Certifying the spin gap of a square antiprism in the Hubbard model

The eight sites have one orbital each, and the 16 bonds are 1–2–…–8, 1–3, 1–7, 1–8, 2–4, 2–8, 3–5, 4–6, 5–7 and 6–8. The Hamiltonian is H = −t Σ hᵢⱼ + U Σ nᵢ↑nᵢ↓, where hᵢⱼ = Σσ (c†ᵢσ cⱼσ + h.c.) hops along a bond. Here t = −1 and U = 2, so energies are in units of |t|.

For seven electrons in this finite lattice model, E(S) is the lowest energy with total spin S. Which spin lies lowest, and by how much?

Bounds are rounded outwards (lower ones down, upper ones up, after a tiny safety margin that can shift even round values). Gaps and percentages come from the rounded numbers.

The one-electron levels are −2 (twice), −1.414 (twice), 0, 1.414 (twice) and 4, so seven free electrons leave an open shell, with three in the two orbitals at −1.414.

S | multiplets | free electrons | E(S) ≤ (numerical eigenvector)
1/2 | 2,352 | −12.24 | −9.673
3/2 | 1,344 | −10.83 | −8.636
5/2 | 216 | −7.41 | −6.110
7/2 | 8 | −4.00 | −3.999

The trial states suggest Δ = E(3/2) − E(1/2) ≈ 1.037, but a positive lower bound on Δ needs a lower bound on E(3/2) above −9.673. We minimize ⟨H⟩ over moments for which ⟨A†B⟩ is a positive semidefinite matrix, and verify the dual solution in interval arithmetic. The sector enters as ⟨A†Z⟩ = 0 for Z = Σnᵢ − 7 and the total Sᶻ − S and S⁺, which annihilate a multiplet's top state. Moments are averaged over the 16 permutations of the sites that preserve H. Rung 0 draws A and B from 1, cᵢσ, nᵢ, nᵢ↑nᵢ↓, cᵢ↑cᵢ↓ and the spins Sᵢ, and each later rung adds a family, all together with adjoints, spin-rotated images and i ↔ j.

rung | added | moments | seconds | E(1/2) ≥ | E(3/2) ≥ | Δ ≥ | Δ ≤
0 | – | 43 and 43 | 0.09 | −12.243 | −10.829 | −1.156 | 3.607
1 | nᵢ↓cᵢ↑ on the 8 sites | 59 and 59 | 0.1 | −10.297 | −9.084 | 0.589 | 1.661
2 | Sᶻᵢcⱼ↑ + S⁻ᵢcⱼ↓ on the 16 bonds | 181 and 181 | 0.4 | −9.918 | −8.846 | 0.827 | 1.282
3 | Sᶻᵢcₖ↑ + S⁻ᵢcₖ↓ on the 12 pairs i, k two bonds apart | 329 and 329 | 1.7 | −9.803 | −8.779 | 0.894 | 1.167
4 | c†ⱼ↓cᵢ↑cᵢ↓ on the 16 bonds | 556 and 556 | 3.2 | −9.793 | −8.748 | 0.925 | 1.157
5 | nᵢcⱼ↑ on the 16 bonds | 836 and 836 | 7.5 | −9.766 | −8.694 | 0.979 | 1.130
6 | c†ᵢσ cⱼσ′ and cᵢσ cⱼσ′ on the 16 bonds | 947 and 947 | 11 | −9.759 | −8.686 | 0.987 | 1.123

Rung 1 is the first to prove Δ > 0, and the last bracket is 13% as wide as the expected gap. For the other spins, rung 0 without the condition on S⁺ gives E(S) ≥ −7.415 for all S ≥ 5/2. So the ground state is a doublet, and these bounds put every other spin at least 0.987 higher. Here the sectors are small enough for verified Cholesky factorizations of H − E. With the numerical eigenvectors they give −9.6740 ≤ E(1/2) ≤ −9.6739 and −8.6361 ≤ E(3/2) ≤ −8.6360, so 1.0378 ≤ Δ ≤ 1.0380. The differences of each rung's two lower bounds, 1.213, 1.072, 1.024, 1.045, 1.072 and 1.073 from rung 1 on, are only estimates. At rung 6, a rotation-invariant mixture with only ⟨S²⟩ ≥ 15/4 has 433 moments and gives E(3/2) ≥ −9.291, a loss of 0.605. Keeping Sᶻ = 3/2 but dropping the condition on S⁺ gives −8.687, a loss of 0.001.

Some uncertified moments at rung 6, beside the symmetry-averaged trial states', are:

moment | S = 1/2, optimum | S = 1/2, trial | S = 3/2, optimum | S = 3/2, trial
⟨Sᶻ₁⟩ | 0.062 | 0.062 | 0.188 | 0.188
⟨h₁₂⟩ | −0.525 | −0.526 | −0.578 | −0.586
⟨h₁₃⟩ | −0.944 | −0.951 | −0.724 | −0.727
electrons per orbital at −2.000 | 1.947 | 1.948 | 1.923 | 1.943
electrons per orbital at −1.414 | 1.458 | 1.475 | 1.041 | 1.025
electrons per orbital at 0.000 | 0.103 | 0.078 | 0.939 | 0.966
electrons per orbital at 1.414 | 0.035 | 0.031 | 0.061 | 0.043
electrons per orbital at 4.000 | 0.016 | 0.015 | 0.012 | 0.012

For other values of U the first rungs give these lower bounds on Δ.

U | E(1/2) ≤ | E(3/2) ≤ | difference | rung 1 | rung 2 | rung 3 | rung 4 | rung 5 | rung 6
−8 | −29.799 | −24.061 | 5.738 | 4.534 | 4.686 | 4.870 | 5.057 | 5.388 | 5.400
−2 | −15.656 | −13.599 | 2.057 | 1.745 | 1.822 | 1.850 | 1.924 | 2.010 | 2.016
1 | −10.850 | −9.652 | 1.198 | 1.075 | 1.134 | 1.153 | 1.165 | 1.188 | 1.190
4 | −7.920 | −7.111 | 0.809 | −0.343 | 0.298 | 0.445 | 0.490 | 0.567 | 0.575
8 | −6.056 | −5.563 | 0.493 | −1.432 | −0.271 | −0.136 | −0.096 | 0.007 | 0.017
16 | −4.741 | −4.547 | 0.194 | −2.043 | −0.658 | −0.564 | −0.521 | −0.387 | −0.381